Periodic minorants for the fluxonium potential 4φ² + 6 cos φ + 3 cos 2φ

A Josephson junction shunted by an inductor, at half a flux quantum, has H = 4n² + V in units of its charging energy, with V = 4φ² + 6 cos φ + 3 cos 2φ. Here n = −i d/dφ, and φ runs over the whole line. Bound the two lowest levels, E₀ and E₁.

Bounds, including those on π² and E₁ − E₀, are rounded outwards (lower ones down, upper ones up). Gaps come from the printed numbers.

Replacing the cosines by −9 leaves an oscillator of frequency 8, so E₀ ≥ −5.00 and E₁ ≥ 3.00. To do better, take a whole number M, put z = cos(φ/M), and keep the first J of the positive terms in φ² = M²[2(1 − z) + (1/3)(1 − z)² + (4/45)(1 − z)³ + …], for |φ| ≤ πM. Neumann cuts at ±πM only lower the levels, so in each parity the lesser of the inner level and the least V outside is a lower bound. With M = 1, V > 30.2 outside, as π² > 9.8, and J = 1 gives V ≥ 6z² − 2z + 5 inside. The inner problem's lowest even and odd states ψ have the sign of a factor G, so μₜ = ∫zᵗGψ dφ are moments of a positive measure (Handy and Bessis). Write (H − E)Gh(z) = GR, with primes for d/dz. Then ∫GRψ dφ = 0 is their recursion.
For E₀, with G = 1 and μ₀ = 1:
  R = (4z² − 4)h″ + 4zh′ + (6z² − 2z + 5 − E)h
  6μₜ₊₂ − 2μₜ₊₁ + [(4t² + 5) − E]μₜ − 4t(t − 1)μₜ₋₂ = 0
  μ₂ = (−5 + E + 2μ₁)/6
  μ₃ = (−5 + E − 25μ₁ + 3Eμ₁)/18
  μ₄ = (449 − 76E + 3E² − 176μ₁ + 12Eμ₁)/108
At E = 7.41,
  h = z⁴ − 2.4z³ − 13z² + 12.9z + 42.6
  h′ = 4z³ − 7.2z² − 26z + 12.9
  h″ = 12z² − 14.4z − 26
  R = 6z⁶ − 16.4z⁵ − 11.61z⁴ + 22.784z³ + 5.13z² − 7.089z + 1.334
R is positive for −1 < z < 1. As h > 0 too, the local energy E + R/h exceeds E, and E₀ > 7.41 (Barta).
For E₁, with G = sin(φ/2) and μ₀ = 1:
  R = (4z² − 4)h″ + (8z + 4)h′ + (6z² − 2z + 6 − E)h
  6μₜ₊₂ − 2μₜ₊₁ + [2(2t² + 2t + 3) − E]μₜ + 4tμₜ₋₁ − 4t(t − 1)μₜ₋₂ = 0
  μ₂ = (−6 + E + 2μ₁)/6
  μ₃ = (−18 + E − 40μ₁ + 3Eμ₁)/18
  μ₄ = (648 − 106E + 3E² − 404μ₁ + 12Eμ₁)/108
At E = 9.1,
  h = z⁴ − 7z³ − 22z² + 51z + 122.4
  h′ = 4z³ − 21z² − 44z + 51
  h″ = 12z² − 42z − 44
  R = 6z⁶ − 44z⁵ − 41.1z⁴ + 51.7z³ + 40.6z² − 2.9z + 0.56
R is positive for −1 < z < 1, with minimum 0.51 at z ≈ 0.0336. Also h > 0, so E₁ > 9.1.

The table has the best bounds found for other M and J too, each with an exactly checked h. Diagonalization guides the choice of M, E and the highest moment, and the times leave out the lower orders run first. The gap is from E₀'s lower bound to its best upper bound, which is given below, relative to E₁ − E₀ ≈ 3.64.

M | J | highest moment in either parity | E₀ ≥ | E₁ ≥ | gap | seconds
1 | 1 | 8 | 7.44 | 9.1 | 0.37 | 0.1
1 | 2 | 8 | 8.36 | 11.0 | 0.12 | 0.1
2 | 1 | 16 | 8.57 | 11.87 | 0.064 | 0.3
2 | 3 | 20 | 8.7999 | 12.428 | 0.0010 | 0.4
3 | 4 | 32 | 8.803660 | 12.44119 | 1.1×10⁻⁵ | 1
4 | 8 | 40 | 8.8036968 | 12.441335832 | 4.1×10⁻⁷ | 3

For M = 2 and J = 3 the potential is (1080z⁴ − 64z³ − 108z² − 2112z + 1609)/45. Moments up to z⁴, z⁸, z¹², z¹⁶ and z²⁰ give E₀ ≥ 5.7, 8.27, 8.789, 8.7997 and 8.7999.

From above, a Gaussian of variance v, and φ times it, have the energies
  1/v + 4v + 6 exp(−0.5v) + 3 exp(−2v)
  3/v + 12v + 6(1 − v) exp(−0.5v) + 3(1 − 4v) exp(−2v)

oscillator states of each parity | v | E₀ ≤ | E₁ ≤
1 | 1 | 9.05 | 13.79
4 | 0.5 | 8.80453 | 12.44178
12 | 0.3 | 8.8036983 | 12.441335844
45 | 0.2 | 8.8036983 | 12.441335845

So the best bounds put the transition energy E₁ − E₀ in [3.63763753, 3.63763905].